Densest packings on the hcp lattice that avoid given separations

The infinite hcp lattice consists of the integer points (x, y, z) with x − y ≡ 0 mod 3 for even z and x − y ≡ 1 mod 3 for odd z, with metric R² = x² + xy + y² + 2z². Each site has an occupation n = 0 or 1. Pairs fall into symmetry classes, and no two particles may form a pair of an excluded class.

class | R² | example | pairs per site
1 | 3 | (0,0,0) to (1,1,0), Δz = 0 | 3
3 | 8 | (0,0,0) to (0,0,2) | 1
4 | 9 | (0,0,0) to (2,1,1), Δz = ±1 | 6
4′ | 9 | (0,0,0) to (3,0,0), Δz = 0 | 3
5 | 11 | (0,0,0) to (1,1,2) | 6

Bound the greatest density θ of this hard-core gas, over all configurations, when the excluded classes are {1, 4}, {1, 3, 4}, {1, 3, 4, 4′} or {1, 3, 4, 4′, 5}.

An inequality that holds in every state of a small cluster can be averaged over all the cluster's symmetry images. That makes it a linear constraint on θ = ⟨n⟩ in any configuration, periodic or not. Below, a, b, c, … are the values on a cluster's sites, in order, and brackets give the classes of their pairs.

Excluding {1, 4}.
On the pair a (0,0,0), b (1,1,0) [excluded], ⟨(1−a)(1−b)⟩ = 1 − 2θ ≥ 0. Hence θ ≤ 1/2.
On the equilateral triangle a (0,0,0), b (1,1,0), c (−1,2,0) [all pairs excluded], only one particle fits, so 1 − 3θ ≥ 0. Hence θ ≤ 1/3.
On a (2,−1,0), b (3,0,0), c (1,1,0), d (2,2,0), e (0,3,0), f (1,0,1), g (−1,1,1), k (0,2,1), add these lines, whose means follow the arrows:
  −(a + b + c + d + e + f + g + k) → −8θ
Over 21 allowed states the least sum is −2, so 1 − 4θ ≥ 0. Hence θ ≤ 1/4.
With particles only at (0,0,0), (0,2,1), with periods (0,0,2), (2,2,0), (−2,4,0) (8-site cell, D0₁₉ order), θ = 1/4 is attained.

Excluding {1, 3, 4}.
On a cluster of 26 sites, optimized weights (not listed), checked on all 3,487 allowed states, give 48 − 241θ ≥ 0. Hence θ ≤ 48/241.
With particles only where 2x − z ≡ 1 mod 6 (6-site cell, space group R32), θ = 1/6, which is 47/1446 short.

Excluding {1, 3, 4, 4′}.
On a cluster of 19 sites, optimized weights (not listed), checked on all 375 allowed states, give 4 − 21θ ≥ 0. Hence θ ≤ 4/21.
With particles only at (0,0,0), (0,2,1), with periods (1,1,2), (1,1,−2), (−4,5,0) (12-site cell, space group P-1), θ = 1/6, which is 1/42 short.

Excluding {1, 3, 4, 4′, 5}.
On a (2,−1,0), b (0,0,0), c (3,0,0), d (1,1,0), e (−1,2,0), f (2,2,0), g (0,3,0), k (2,−1,2), l (0,0,2), m (3,0,2), o (1,1,2), p (2,2,2), add:
  −(a + b + c + d + f + k + m + o) → −8θ
  bf − lp → 0, in a further class 6, with R² = 12
  bm + fk − (ep + gl) → 0, in a further class 8, with R² = 17
Over 29 allowed states the least sum is −1, so 1 − 8θ ≥ 0. Hence θ ≤ 1/8.
With particles only at (0,0,0), (0,2,3), with periods (2,2,0), (−2,4,0), (0,0,4) (16-site cell, space group P-3m1), θ = 1/8 is attained.

excluded classes | sites in the largest cluster that the bound uses | upper bound | packing's density | gap relative to that density
{1, 4} | 8 | 1/4 | 1/4 | 0
{1, 3, 4} | 26 | 48/241 | 1/6 | 20%
{1, 3, 4, 4′} | 19 | 4/21 | 1/6 | 14%
{1, 3, 4, 4′, 5} | 12 | 1/8 | 1/8 | 0